Counting the levels of a power plus a logarithm

In the continuum in three dimensions, H = −∇² + V(r) (ħ = 1, mass ½), with V(r) = √r + 4 ln r. For E = 12, 10.5 and 8.5, limit the number N(ℓ) of levels below E with angular momentum ℓ, and the total Σ(2ℓ + 1)N(ℓ).

Limits and their constants are rounded outwards to the digits shown (lower ones down, upper ones up), before being turned into whole counts. The tables' limits and the percentages come from the printed numbers.

In t = ln r, N(ℓ) counts the levels of −d²/dt² − q below −λ², where λ = ℓ + ½ and q = r²(E − V). At E = 12, q = 12r² − r^(5/2) − 4r² ln r, which peaks at r ≈ 5.8 and vanishes at 9.35. As q ≤ 86.14 ≤ 9.5², only ℓ ≤ 8 can count (Hardy). Each nodal interval needs its own share of ∫q₊^p dt, where q₊ = max(q, 0) (Bargmann for p = 1, otherwise Glaser–Martin–Grosse–Thirring):
∫q₊ dt ≈ 114.19, times 1/2, gives N ≤ 57.10/λ
∫q₊² dt ≈ 6674.4, times 3/16, gives N ≤ 1252/λ³
∫q₊⁴ dt ≈ 3.4278×10⁷, times 945/8192, gives N ≤ 3955000/λ⁷
∫√q₊ dt ≈ 18.751, times 2/π, gives N ≤ 11.94, as V is monotonic (Calogero–Cohn)
Solvable wells in t, with y ∝ r^b, give both limits. Morse's c + A(2y − y²) has ⌈(√A − √(λ² − c))/|b| − ½⌉ levels. A negative count means none. Interval arithmetic proves:
(a) Aimed at ℓ = 0, y = (r/5.8)^(3/2) allows q ≥ −0.91 + 86(2y − y²), so N ≥ ⌈5.682 − 2√(λ² + 0.91)/3⌉.
(b) Aimed at ℓ = 0, y = (r/6.1)^(5/4) allows q ≤ 88(2y − y²), so N ≤ ⌈7.005 − 4λ/5⌉.
The table has the three integral limits that depend on λ, which are to be rounded down, and the lettered ones, which are to be rounded up. Then come the range that all the limits prove, Calogero and Cohn's included, and the true N from a validated node count.
ℓ | p=1 | p=2 | p=4 | (a) | (b) | proved | N
0 | 114.2 | 10100 | 507000000 | 4.96 | 6.61 | 5–7 | 6
1 | 38.1 | 371 | 232000 | 4.49 | 5.81 | 5–6 | 5
2 | 22.9 | 80.2 | 6480 | 3.89 | 5.01 | 4–6 | 4
3 | 16.4 | 29.3 | 615 | 3.26 | 4.21 | 4–5 | 4
4 | 12.7 | 13.8 | 106 | 2.61 | 3.41 | 3–4 | 3
5 | 10.4 | 7.53 | 25.98 | 1.96 | 2.61 | 2–3 | 3
6 | 8.79 | 4.56 | 8.07 | 1.30 | 1.81 | 2 | 2
7 | 7.62 | 2.97 | 2.97 | 0.64 | 1.01 | 1–2 | 1
8 | 6.72 | 2.04 | 1.24 | −0.03 | 0.21 | 0–1 | 1
The total, 187, is bracketed by 5 + 15 + 20 + 28 + 27 + 22 + 26 + 15 = 158 and 7 + 18 + 30 + 35 + 36 + 33 + 26 + 30 + 17 = 232. For ℓ ≤ 8, Bargmann alone allows 979, and all the integrals 451. Numerically, as λ rises from ½, N drops at λ ≈ 0.83, 2.48, 4.05, 5.58, 7.08 and 8.55. These have Σλ ≈ 28.57 and Σλ³ ≈ 1236, which are 50% and 99% of their Lieb–Thirring limits, 57.10 and 1252.

At E = 10.5, q = 10.5r² − r^(5/2) − 4r² ln r, which peaks at r ≈ 4.4 and vanishes at 7.09. As q ≤ 47.95 ≤ 7.5², only ℓ ≤ 6 can count. The integrals are about 63.717, 2073.2, 3298700 and 14.022, so N ≤ 31.86/λ, 388.8/λ³, 380600/λ⁷ and 8.93.
Pöschl and Teller's c + Ay/(1 + y)² has ⌈(√(A + b²/4) − 2√(λ² − c))/b − ½⌉ levels.
(a) Aimed at ℓ = 0, y = (r/4.4)^(3/2) allows q ≥ −0.48 + 48(2y − y²), so N ≥ ⌈4.118 − 2√(λ² + 0.48)/3⌉.
(b) Aimed at ℓ = 4, y = (r/4)³ allows q ≤ 9.85 + 160y/(1 + y)², so N ≤ ⌈3.746 − 2√(λ² − 9.85)/3⌉ for λ² > 9.85.
(c) Aimed at ℓ = 0, y = (r/5)^(5/4) allows q ≤ 51(2y − y²), so N ≤ ⌈5.214 − 4λ/5⌉.
ℓ | p=1 | p=2 | p=4 | (a) | (b) | (c) | proved | N
0 | 63.8 | 3120 | 48800000 | 3.54 | none | 4.82 | 4–5 | 4
1 | 21.3 | 116 | 22300 | 3.01 | none | 4.02 | 4–5 | 4
2 | 12.8 | 24.9 | 624 | 2.38 | none | 3.22 | 3–4 | 3
3 | 9.11 | 9.07 | 59.2 | 1.73 | 2.72 | 2.42 | 2–3 | 2
4 | 7.08 | 4.27 | 10.2 | 1.08 | 1.60 | 1.62 | 2 | 2
5 | 5.80 | 2.34 | 2.50 | 0.42 | 0.74 | 0.82 | 1 | 1
6 | 4.91 | 1.42 | 0.78 | −0.24 | −0.04 | 0.02 | 0 | 0
The total, 74, is bracketed by 4 + 12 + 15 + 14 + 18 + 11 = 74 and 5 + 15 + 20 + 21 + 18 + 11 = 90.

At E = 8.5, q = 8.5r² − r^(5/2) − 4r² ln r, which peaks at r ≈ 3.0 and vanishes at 4.83. As q ≤ 21.37 ≤ 5.5², only ℓ ≤ 4 can count. The integrals are about 28.490, 413.22, 130610 and 9.3884, so N ≤ 14.25/λ, 77.48/λ³, 15070/λ⁷ and 5.98.
(a) Aimed at ℓ = 0, y = (r/3)^(3/2) allows q ≥ −0.16 + 21(2y − y²), so N ≥ ⌈2.555 − 2√(λ² + 0.16)/3⌉.
(b) Aimed at ℓ = 3, y = (r/2.7)⁴ allows q ≤ 7.69 + 64y/(1 + y)², so N ≤ ⌈1.562 − √(λ² − 7.69)/2⌉ for λ² > 7.69.
(c) Aimed at ℓ = 0, y = (r/3.6)^(5/4) allows q ≤ 24(2y − y²), so N ≤ ⌈3.420 − 4λ/5⌉.
ℓ | p=1 | p=2 | p=4 | (a) | (b) | (c) | proved | N
0 | 28.5 | 620 | 1930000 | 2.12 | none | 3.02 | 3–4 | 3
1 | 9.50 | 22.96 | 883 | 1.52 | none | 2.22 | 2–3 | 2
2 | 5.70 | 4.96 | 24.7 | 0.86 | none | 1.42 | 1–2 | 1
3 | 4.08 | 1.81 | 2.35 | 0.20 | 0.50 | 0.62 | 1 | 1
4 | 3.17 | 0.86 | 0.41 | −0.46 | −0.21 | −0.18 | 0 | 0
The total, 21, is bracketed by 3 + 6 + 5 + 7 = 21 and 4 + 9 + 10 + 7 = 30.